Classical spins with off-diagonal, Dzyaloshinskii–Moriya and compass terms on the fcc lattice, with J₁, Γ₁, D₁ and K₂

The infinite fcc lattice consists of the integer points (x, y, z) with x + y + z even, with metric R² = x² + y² + z². Each site has a classical unit vector S in three dimensions, and each pair of class 1 has the energy J₁ S·S′ − Γ₁ n_αn_β(S_αS′_β + S_βS′_α) + D₁ n·(S×S′) and each pair of class 2 has the energy K₂(n·S)(n·S′). For the separation (x, y, z) from S to S′, n is the shortest integer vector along it, and α, β are the axes on which n is not zero.

class | R² | example | pairs per site
1 | 2 | (0,0,0) to (1,1,0) | 6
2 | 4 | (0,0,0) to (2,0,0) | 3

Bound the ground-state energy per site, E₀, for (J₁, Γ₁, D₁, K₂) = (2, 1, 2, −2), (1, 2, 1, 1), (−1, 5, −4, 2) and (1, −2, −3, −3).

Decimal bounds, including those on singular values, are rounded outwards (lower ones down, upper ones up). Gaps come from the printed bounds.

The Luttinger–Tisza method relaxes |S| = 1 on every site to ⟨|S|²⟩ = 1 on average. The energy is then a quadratic form in Fourier modes, so E₀ ≥ min λ(k), where λ is the lowest eigenvalue of Λ = ½ Σ M e^(ik·r), summed over the separations r, with M the matrix of a bond S·MS′. Here k·r = ux + vy + wz. The nonzero upper entries are
Λ(x,x) = 2J₁(cos u cos v + cos u cos w + cos v cos w) + K₂ cos 2u
Λ(x,y) = 2Γ₁ sin u sin v + 2D₁(i cos u sin w + i cos v sin w)
Λ(x,z) = 2Γ₁ sin u sin w − 2D₁(i cos u sin v + i sin v cos w)
Λ(y,y) = 2J₁(cos u cos v + cos u cos w + cos v cos w) + K₂ cos 2v
Λ(y,z) = 2Γ₁ sin v sin w + 2D₁(i sin u cos v + i sin u cos w)
Λ(z,z) = 2J₁(cos u cos v + cos u cos w + cos v cos w) + K₂ cos 2w

Symmetric points of the zone, with some exact eigenvalues, are:
k₁ = (0°, 0°, 0°): 6J₁ + K₂ (×3)
k₂ = (180°, 0°, 0°): K₂ − 2J₁ (×3)
k₃ = (180°, 90°, 0°): −2J₁ − K₂, K₂ − 2J₁ (×2)
k₄ = (90°, 90°, 90°): −2Γ₁ − K₂ (×2), 4Γ₁ − K₂

For (2, 1, 2, −2), the largest singular value of M is at most 4.275 in class 1 and 2 in class 2, so term by term E₀ ≥ −6·4.275 − 3·2 ≥ −31.65.
In floating point, λ = 10, −6, −6, 0 at the symmetric points. The least found is −9.3137, at k = (135°, 0°, 0°). A grid of N steps along each reciprocal period misses at most B(2π/N)²/8, where B sums bounds on Λ's second derivatives in those phases. With B = 54, the grids N = 8, 64, 8192 (refined only where needed, in interval arithmetic) each have the least λ = −9.3137, and so prove E₀ ≥ −13.5, −9.379, −9.3138, in 0.8 s.
Coplanar spins at azimuth k·r on the site at r, with k = (−135°, 0°, 0°), all at polar angle 90° (as whenever none is given), turning right-handedly about (1,0,0) and averaged over a common phase, have energies per site, coupling by coupling, of (−1.65685, 0, −5.65685, −2) and E ≤ −9.3137. So −9.3138 ≤ E₀ ≤ −9.3137. Relative to the size of the upper bound, the gaps were 240% (terms) and 0.0011% (Luttinger–Tisza, all from the grid and rounding).

For (1, 2, 1, 1), the largest singular value of M is at most 3.450 in class 1 and 1 in class 2, so term by term E₀ ≥ −6·3.450 − 3·1 ≥ −23.70.
Here λ = 7, −1, −3, −5 at the symmetric points. The least found is −6.2636, at k = (97.9°, 97.9°, 0°). With B = 36, the grids N = 8, 64, 8192 have the least λ = −6.1231, −6.2611, −6.26357, and so prove E₀ ≥ −8.9, −6.305, −6.2636, in 2 s. The eigenvector there is elliptical, with axis ratio 0.36.
Coplanar spins with periods (1,0,1), (0,2,0), (2,0,−2), pointing along [−73,41,−73] at (0,0,0); [73,−41,73] at (2,0,0); [−73,−41,−73] at (1,1,0); [73,41,73] at (0,1,1), have energies (0, −3.4551, −1.9405, −0.7275) and E ≤ −6.1231. So −6.2636 ≤ E₀ ≤ −6.1231. The gaps were 287% (terms) and 2.3% (Luttinger–Tisza).

For (−1, 5, −4, 2), the largest singular value of M is at most 8.353 in class 1 and 2 in class 2, so term by term E₀ ≥ −6·8.353 − 3·2 ≥ −56.12.
Here λ = −4, 4, 0, −12 at the symmetric points. The least found is −22.4222, at k = (53.1°, 53.1°, 53.1°). With B = 93, the grids N = 8, 64, 8192 have the least λ = −21.8564, −22.4209, −22.4222, and so prove E₀ ≥ −29.1, −22.54, −22.4223, in 1 s.
Coplanar spins, optimized in the 7-site cell with periods (1,0,1), (0,1,1), (4,5,−5) (directions not listed), have energies (−2.3324, −6.1126, −13.5090, −0.4450) and E ≤ −22.3990. Coplanar spins with k = (53.1°, 53.1°, 53.1°), turning right-handedly about (1,1,1) and averaged over a common phase, have energies (−2.16303, −6.39496, −13.30622, −0.55798) and E ≤ −22.4221. So −22.4223 ≤ E₀ ≤ −22.4221. The gaps were 150% (terms) and 0.00089% (Luttinger–Tisza, all from the grid and rounding).

For (1, −2, −3, −3), the largest singular value of M is at most 5.243 in class 1 and 3 in class 2, so term by term E₀ ≥ −6·5.243 − 3·3 ≥ −40.46.
Here λ = 3, −5, −5, −5 at the symmetric points. The least found is −13.6491, at k = (108.4°, 0°, 0°). With B = 66, the grids N = 8, 64, 8192 have the least λ = −13, −13.6444, −13.6491, and so prove E₀ ≥ −18.1, −13.724, −13.6492, in 0.7 s.
Coplanar spins, optimized in the 7-site cell with periods (1,1,0), (1,−1,0), (1,0,7) (directions not listed), have energies (1.1099, 0, −11.6991, −3) and E ≤ −13.5892. Coplanar spins with k = (108.4°, 0°, 0°), turning right-handedly about (1,0,0) and averaged over a common phase, have energies (0.7374, 0, −11.3865, −3) and E ≤ −13.6491. So −13.6492 ≤ E₀ ≤ −13.6491. The gaps were 196% (terms) and 0.00073% (Luttinger–Tisza, all from the grid and rounding).